Choosing moments to bound the energy of the anion of borepin in the Hubbard model

The neutral parent is C₆H₇B, with the SMILES B1C=CC=CC=C1. Its seven heavy atoms, numbered in that order, have one π orbital each, and the seven bonds are 1–2–…–7 and 1–7. The Hamiltonian is H = −t Σ hᵢⱼ + Σ εᵢnᵢ + U Σ nᵢ↑nᵢ↓, where hᵢⱼ = Σσ (c†ᵢσ cⱼσ + h.c.) hops along a bond. Here t = 1 and U = 1, so energies are in units of t. The site energy εᵢ is 1.5 on boron 1, and 0 elsewhere.

E₀ is the lowest energy of this finite lattice model with seven π electrons. Which of nine families of constraints raise a lower bound on it most cheaply?

Bounds are rounded outwards (lower ones down, upper ones up), and in the table of candidates, shares between 1.5% and 2% are rounded down. Unless stated otherwise, gaps and percentages come from the printed numbers.

The Hückel levels are −1.891, −1.247, −0.911, 0.445, 0.817, 1.802 and 2.485, so seven free electrons leave an open shell, with one in the orbital at 0.445, at a total of −7.65. With the interaction, the best determinant found gives E₀ ≤ −5.84487, and a Lanczos vector of spin 1/2 over 1225 determinants gives E₀ ≤ −5.93795. Their difference, 0.09308, serves as the correlation energy.

A ground state chosen with total Sᶻ = ½ makes the matrix ⟨A†B⟩ positive semidefinite for A, B in any list of operators, and has ⟨A†(Σnᵢ − 7)⟩ = ⟨A†(Sᶻ − ½)⟩ = 0, so the least ⟨H⟩ under these conditions is a lower bound. The first list has 1, cᵢσ, nᵢ, nᵢ↑nᵢ↓, cᵢ↑cᵢ↓, the spins Sᵢ and their adjoints. Averaging over the symmetry (2↔7, 3↔6, 4↔5) leaves 159 unknown moments, and the bound is −7.14422. No state has the optimal moments found. They make atom 3 empty, single and double with probabilities p₀ = 0.000, p₁ = 1.000 and p₂ = 0.000, for which Cauchy–Schwarz limits √(⟨h₂₃⟩² + ⟨h₃₄⟩²) to √(8p₁)(√p₀ + √p₂) = 0.00, yet they have √(1.097² + 1.458²) = 1.82.

At atom 1 the equations of motion are
  [c₁↑, H] = 1.5c₁↑ − c₂↑ − c₇↑ + n₁↓c₁↑,
  [n₁↓c₁↑, H] = 2.5n₁↓c₁↑ − (n₁↓c₂↑ − S⁻₁c₂↓ + c†₂↓c₁↑c₁↓) − (n₁↓c₇↑ − S⁻₁c₇↓ + c†₇↓c₁↑c₁↓).
They suggest some of these nine candidates, each taken together with adjoints, spin-rotated images and i ↔ j:
- Hubbard operators: nᵢ↓cᵢ↑ on the 7 atoms
- bond hops: c†ᵢσ cⱼσ′ on the 7 bonds
- spin-dressed electrons: Sᶻᵢcⱼ↑ + S⁻ᵢcⱼ↓ on the 7 bonds
- charge-dressed electrons: nᵢcⱼ↑ on the 7 bonds
- exchange operators: Sᵢ·Sⱼ on the 7 bonds
- assisted hops: Σσ (nᵢ,−σ − ½)c†ᵢσ cⱼσ on the 7 bonds
- distant charge dressings: nᵢcₖ↑ on the 7 pairs i, k two bonds apart
- distant hops: c†ᵢσ cₖσ′ on the 7 pairs i, k two bonds apart
- three-site density matrices: ρ ⪰ 0 on the 7 connected triples

Each round tries every candidate left. The table gives the share of the remaining gap that it closes, and in brackets the moments that it adds. Of those that close at least 2% and a third of the round's largest share, the best per added moment is kept. A row ends when its family is kept. Nothing tried in round 6 reaches 2%, so we stop there. Figures for sets whose bounds aren't printed use unrounded values.

candidate | round 1 | round 2 | round 3 | round 4 | round 5 | round 6
Hubbard operators | 89% (66)
bond hops | 83% (277) | 2% (263) | 3% (231) | 4% (209) | 0.4% (177) | 1% (163)
spin-dressed electrons | <0.1% (186) | 58% (234)
charge-dressed electrons | 43% (176) | 26% (224) | 23% (349)
exchange operators | 0% (66) | 0% (66) | 0% (66) | 0% (59) | 0% (41) | 0% (34)
assisted hops | 35% (228) | 0% (202) | 0% (202) | 0% (170) | 0% (123) | 0% (109)
distant charge dressings | 1% (176) | 14% (224) | 9% (382) | 25% (425) | 21% (404)
distant hops | 1.7% (277) | 0% (263) | 0.1% (230) | 0.3% (208) | 0% (204) | 1% (182)
three-site density matrices | 77% (635) | 29% (591) | 31% (501) | 31% (408)

round | added | moments | largest block | seconds for the kept set | E₀ ≥ | gap/correlation energy
1 | Hubbard operators | 225 | 11 | 0.1 | −6.06496 | 136%
2 | spin-dressed electrons | 459 | 15 | 0.4 | −5.99164 | 58%
3 | charge-dressed electrons | 808 | 22 | 1.5 | −5.97915 | 44%
4 | three-site density matrices | 1216 | 22 | 5.0 | −5.96619 | 30%
5 | distant charge dressings | 1620 | 29 | 8.7 | −5.96034 | 24%

The spin-dressed electrons work together with the Hubbard operators: they raise the bound by under 0.001 in round 1, but by 0.07332 in round 2. Once the Hubbard operators are in, the gain from bond hops falls from 0.995 to 0.003. Leaving one family out of the final set multiplies its gap by 2.8 (Hubbard operators), 2.0 (spin-dressed electrons), 1.50 (charge-dressed electrons), 1.38 (three-site density matrices) and 1.26 (distant charge dressings).

Here are some uncertified moments of the optima found, beside the symmetry-averaged trial state's. Spin correlations are left out where the energy needn't fix them yet.

moment | round 1 | round 2 | round 5 | trial state
⟨n₁⟩ | 0.498 | 0.490 | 0.484 | 0.473
⟨n₂⟩ | 1.173 | 1.194 | 1.201 | 1.209
⟨n₃⟩ | 1.002 | 0.984 | 0.978 | 0.970
⟨n₄⟩ | 1.077 | 1.077 | 1.079 | 1.084
⟨n₁↑n₁↓⟩ | 0.030 | 0.038 | 0.042 | 0.042
⟨n₂↑n₂↓⟩ | 0.266 | 0.298 | 0.309 | 0.318
⟨n₃↑n₃↓⟩ | 0.181 | 0.195 | 0.198 | 0.202
⟨n₄↑n₄↓⟩ | 0.215 | 0.235 | 0.243 | 0.254
⟨h₁₂⟩ | 1.064 | 1.063 | 1.063 | 1.058
⟨h₂₃⟩ | 1.175 | 1.174 | 1.167 | 1.164
⟨h₃₄⟩ | 1.306 | 1.352 | 1.373 | 1.395
⟨h₄₅⟩ | 1.074 | 1.041 | 1.024 | 1.004
⟨S₁·S₂⟩ | – | −0.143 | −0.128 | −0.124
⟨S₂·S₃⟩ | – | −0.173 | −0.158 | −0.151
⟨S₃·S₄⟩ | – | −0.238 | −0.227 | −0.225
⟨S₄·S₅⟩ | – | −0.134 | −0.115 | −0.101

The mean occupations per one-electron orbital, each rounded on its own, are:

level | round 1 | round 2 | round 5 | trial state
−1.891 | 1.990 | 1.988 | 1.989 | 1.989
−1.247 | 1.971 | 1.978 | 1.979 | 1.982
−0.911 | 1.952 | 1.975 | 1.979 | 1.984
0.445 | 0.886 | 0.946 | 0.970 | 1.002
0.817 | 0.182 | 0.091 | 0.061 | 0.019
1.802 | 0.011 | 0.010 | 0.011 | 0.013
2.485 | 0.007 | 0.011 | 0.011 | 0.011

With the multipliers checked in interval arithmetic, the families kept give −5.96034 ≤ E₀ ≤ −5.93795.